A sum of squares for three coupled anharmonic coordinates

A particle in three dimensions has H = −∇² + V with V = x²y²/4 + 9x²z² + y²z²/2 + 4x² + y²/4 + z² (ħ²/2m = 1). E₀ is its lowest energy. Enclose E₀ between a sum of squares and a Gaussian.

Bounds are rounded outwards (lower ones down, upper ones up). Gaps and percentages come from the rounded numbers as printed.

For any real vector field W, H = ΣAᵢ†Aᵢ + U with Aᵢ = ∂ᵢ + Wᵢ and U = V + div W − |W|². So E₀ ≥ min U.

W = (x/2, y/2, z/2) has div W = 3/2 and |W|² = x²/4 + y²/4 + z²/4, so
  U = x²y²/4 + 9x²z² + y²z²/2 + 15x²/4 + 3z²/4 + 3/2
and E₀ ≥ 3/2 = 1.5.

W = (2x, y/2, z) has div W = 7/2 and |W|² = 4x² + y²/4 + z², so
  U = x²y²/4 + 9x²z² + y²z²/2 + 7/2
and E₀ ≥ 7/2 = 3.5.

Upper bound. Let ψ² be Gaussian with variances (α, β, δ) and mean 0, so that its kinetic energy is 1/(4α) + 1/(4β) + 1/(4δ). Here ⟨V⟩ = αβ/4 + 9αδ + βδ/2 + 4α + β/4 + δ. With α = 1/6, β = 2/3 and δ = 1/3, E₀ ≤ (3/2 + 3/8 + 3/4) + (1/36 + 1/2 + 1/9 + 2/3 + 1/6 + 1/3) = 319/72 < 4.431.

So 3.500 ≤ E₀ ≤ 4.431, a gap of 21% of the zero-point energy. Numerically (uncertified) E₀ ≈ 4.3383. On the same scale the lower bounds 1.500 and 3.500 miss it by 65% and 19%, and the upper by 2.1%.